SU(4) electrons at fillings 1/2, 4/5 and 3/2 of the n = 2 Landau level, above a metal gate

Electrons with four degenerate flavours on the infinite plane are confined to the n = 2 Landau level, with ν particles per flux quantum. Lengths are in magnetic lengths ℓ, and energies in e²/ℓ. A metal plane at distance 2 gives each charge an opposite image. The pair potential is v(r) = 1/r − 1/√(r² + 16), with transform v̂(k) = 2π(1 − exp(−4k))/k. The level's form factor is F = 1 − x + (1/8)x², with x = k². We bound ε, the least interaction energy per particle less the uniform mean field, over all flavour states, in this projected model.

Bounds are rounded outwards: lower ones and their terms down, and upper ones (the trial states' energies) up. Gaps and percentages come from the printed numbers.

The guiding centres Rⱼ have a structure factor s = ⟨|Σⱼ exp(ik·Rⱼ)|²⟩/N ≥ 0, averaged over angles and without the mean density's peak. Write x = k² and [f] = ∫s f exp(−x/2) dx. A particle has on average aₘ = 2ν − 2(−1)ᵐ + [Lₘ] ≥ 0 partners of relative angular momentum m, with Laguerre's Lₘ(x). Swapping a pair's flavours gives −(−1)ᵐ, so the SU(4) generators' structure factor, also nonnegative, has moments [Lₘ]′ = 15/2 − (5/4)aₘ for even m and −15/2 + (3/4)aₘ for odd m. With U = (1 − x + (1/8)x²)² v̂/(4π), ε = ε₀ + [U]/2, where ε₀ = −½∫U exp(−x/2) dx = −0.30039, rounded down. Since s ≥ 0, any W ≤ U has [W] ≤ [U], and any Y ≥ 0 has [Y] ≥ 0. A certificate is a W whose moment the constraints bound from below. Interval arithmetic proves each inequality for all x > 0.

ν = 1/2.
W = 0.053L₀ + 0.034L₂ + 0.052L₄ + 0.006L₅ = 0.145 − 0.306x + 0.406x²/2 − 0.268x³/6 + 0.082x⁴/24 − 0.006x⁵/120 ≤ U

x | 0.5 | 1.2 | 2.5 | 4 | 7.7 | 9.5 | 17.4
U | 0.1878 | 0.0002 | 0.1631 | 0.2499 | 0.0912 | 1.255 | 55.12
W | 0.0374 | −0.0001 | 0.0794 | 0.1338 | 0.0901 | 1.223 | 54.41

So [W] = 0.266 − 0.29ν + 0.053a₀ + 0.034a₂ + 0.052a₄ + 0.006a₅, and ε ≥ −0.30039 + 0.06050 = −0.23989.

ν = 4/5.
W = 0.0478L₀ + 0.0313L₂ + 0.0468L₄ + 0.0032L₅ = 0.1291 − 0.2658x + 0.3441x²/2 − 0.2192x³/6 + 0.0628x⁴/24 − 0.0032x⁵/120 ≤ U

x | 0.5 | 1.2 | 2.5 | 4 | 7.1 | 9.5 | 15 | 26.8
U | 0.1878 | 0.0002 | 0.1631 | 0.2499 | 0.0076 | 1.255 | 25.76 | 395
W | 0.0348 | 0.0001 | 0.0687 | 0.1231 | 0.0075 | 1.058 | 23.77 | 395

So [W] = 0.2454 − 0.2582ν + 0.0478a₀ + 0.0313a₂ + 0.0468a₄ + 0.0032a₅, and ε ≥ −0.30039 + 0.01942 = −0.28097.

ν = 3/2. No short certificate was found that gains much.

Upper bounds come from Hartree–Fock states with full flavours and one partly filled. Uniform occupation f of a flavour gives its particles fε₀.

State | ν = 1/2 | ν = 4/5 | ν = 3/2
uniform occupation | −0.1501 | −0.2403 | −0.2503
stripes | −0.2099 (period 6.2) | −0.2597 (period 6.1) | −0.2702 (period 6.2)
triangular Wigner crystal | −0.1911 | −0.2630 (of holes) | −0.2639
triangular crystal of 2-particle bubbles | −0.1998 | −0.2611 (of holes) | −0.2668
triangular crystal of 3-particle bubbles | −0.2081 | −0.2498 (of holes) | −0.2696
triangular crystal of 4-particle bubbles | −0.2064 | – | −0.2690

Optimized lower bounds follow, first from the pair constraints up to a given m, and last with one group of them left out.

Constraints | ν = 1/2 | ν = 4/5 | ν = 3/2 | Time
s ≥ 0 alone | −0.3004 | −0.3004 | −0.3004 | –
m ≤ 1 | −0.3004 | −0.3004 | −0.3004 | 0.1 s
m ≤ 3 | −0.3004 | −0.3004 | −0.3004 | 0.1 s
m ≤ 5 | −0.2390 | −0.2810 | −0.3004 | 0.1 s
m ≤ 7 | −0.2390 | −0.2796 | −0.3004 | 0.1 s
m ≤ 11 | −0.2388 | −0.2795 | −0.3004 | 0.2 s
m ≤ 15 | −0.2388 | −0.2795 | −0.3004 | 0.3 s
m ≤ 19 | −0.2388 | −0.2795 | −0.3004 | 0.3 s
m ≤ 18 without aₘ ≥ 0 | −0.3004 | −0.3004 | −0.3004 | –
m ≤ 19 without the flavour channel | −0.2388 | −0.2795 | −0.3004 | –

With gaps relative to the best trial energy:
At ν = 1/2, −0.2388 ≤ ε ≤ −0.2099 (14%); at maximal polarization, the pair constraints of the one partly filled flavour give ε ≥ −0.2381.
At ν = 4/5, −0.2795 ≤ ε ≤ −0.2630 (6.3%); at maximal polarization, the pair constraints of the one partly filled flavour give ε ≥ −0.2687.
At ν = 3/2, −0.3004 ≤ ε ≤ −0.2702 (11%); at maximal polarization, the pair constraints of the one partly filled flavour give ε ≥ −0.2797.

The first amplitudes at the relaxations' optima are uncertified, and 0 means under 0.0005. They're left out for ν = 3/2.

m | 0 | 1 | 2 | 3 | 4 | 5 | 6 | 7
pseudopotential Vₘ | 0.309 | 0.173 | 0.195 | 0.145 | 0.174 | 0.102 | 0.0755 | 0.0594
ν = 1/2: aₘ with pair constraints | 0 | 2.19 | 0 | 0.52 | 0 | 0 | 1.86 | 3.43
in the best trial state | 0 | 1.96 | 0 | 1.29 | 0 | 1.61 | 0 | 1.96
ν = 4/5: aₘ with pair constraints | 0 | 3.22 | 0 | 2.94 | 0 | 0.78 | 4.25 | 0
in the best trial state | 0 | 3.00 | 0 | 3.04 | 0 | 3.18 | 0 | 3.35